Extinction rate of a population with threshold infection and coalescence

Each site of an infinite chain is empty (0) or holds a particle (1). Strings of adjacent sites change as follows:
1 → 0 at rate 1
100 → 110, 001 → 011 and 101 → 111 at rate 1 each
11 → 10 and 11 → 01 at rate 1.5 each
Bound the gap α above the empty state: the supremum of the rates at which the mean particle number decays exponentially from every finite start.

Bounds are rounded outwards (lower ones down, upper ones up). The percentage width comes from the printed bounds.

Let [w] count the occurrences of a pattern w, with * for any site, and let a prime denote the expected rate of change. Empty sites can be eliminated, as in [10] = [1] − [11]. Then
[1]′ = [1] − 5[11] − [1*1] + [111]
[11]′ = 2[1] − 7[11] − 3[111]
[1*1]′ = 2[11] − 2[1*1] − 5[111] + 2[1**1] − 3.5[1*11] − 3.5[11*1] + 2[1111]
[111]′ = 2[11] + [1*1] − 12[111] − 3[1111]

Lower bounds. These equations need not close. It is enough to find a combination F, at least a multiple of the particle number, with F′ ≤ −γF in every finite configuration; then α ≥ γ.
- F = [1] has F′ = [1] − 5[11] − [1*1] + [111]. On the configurations 1, 11, 101, 111, 1001, 1011, 1101, 1111, −F′/F is −1.00, 1.50, −0.50, 2.33, −1.00, 1.00, 1.00, 2.75. In general −F′ + F = 5[11] + [101] ≥ 0, which does not show decay.
- F = 2[1] − [11] = [1] + [01] has F′ = −3[11] − 2[1*1] + 5[111]. On the configurations 1, 11, 101, 111, 1001, 1011, 1101, 1111, −F′/F is 0, 1.00, 0.50, 0.75, 0, 1.00, 1.00, 0.60. In general −F′ = 3[011] + 2[101] ≥ 0, which does not show decay.
- F = 100[1] − 72[11] − 15[1*1] + 30[111] = 43[1] + 27[01] + 15[001] + 15[010] has F′ = −44[1] + 34[11] − 40[1*1] + 31[111] − 30[1**1] + 52.5[1*11] + 52.5[11*1] − 120[1111]. On the configurations 1, 11, 101, 111, 1001, 1011, 1101, 1111, −F′/F is 0.44, 0.42, 0.69, 0.43, 0.59, 0.54, 0.54, 0.64. In general −F′ − 0.42F = 0.12[1] + 1.88[010] + 1.3[101] + 0.82[111] + 22.5[0101] + 30[1001] + 22.5[1010] + 45[1111] ≥ 0, so α ≥ 0.42.

Upper bounds. Ending the process once its particles span more than 3 sites only speeds the decay. The shapes 1, 11, 101, 111 then have the generator G = [[−3,2,0,0], [5,−7,0,2], [2,0,−5,1], [0,5,4,−11]]. The vector f = (43, 46, 29, 34) has −Gf = (37, 39, 25, 28) ≤ 0.863f, so α ≤ 0.863. Widths 2, 4, 6, 9, 12 with f optimized give 1.26, 0.692, 0.562, 0.510, 0.4982 (the last in 4 s).

An F with F′ ≥ −γF likewise gives α ≤ γ. Linear programs over the patterns up to each length, verified in integers, give:
length | α ≥ | α ≤ | seconds
1 | fails (≈ −1.0) | 4.00 | 0.2
2 | none | 1.44 | 0.2
3 | 0.434 | 0.861 | 0.2
4 | 0.480 | 0.652 | 0.2
5 | 0.4912 | 0.575 | 0.3
6 | 0.4938 | 0.539 | 0.8
8 | 0.4948 | 0.510 | 11

So 0.4948 ≤ α ≤ 0.4982, a width of 0.68% of the upper bound. Of the lengths tried, 3 is the first to prove exponential extinction.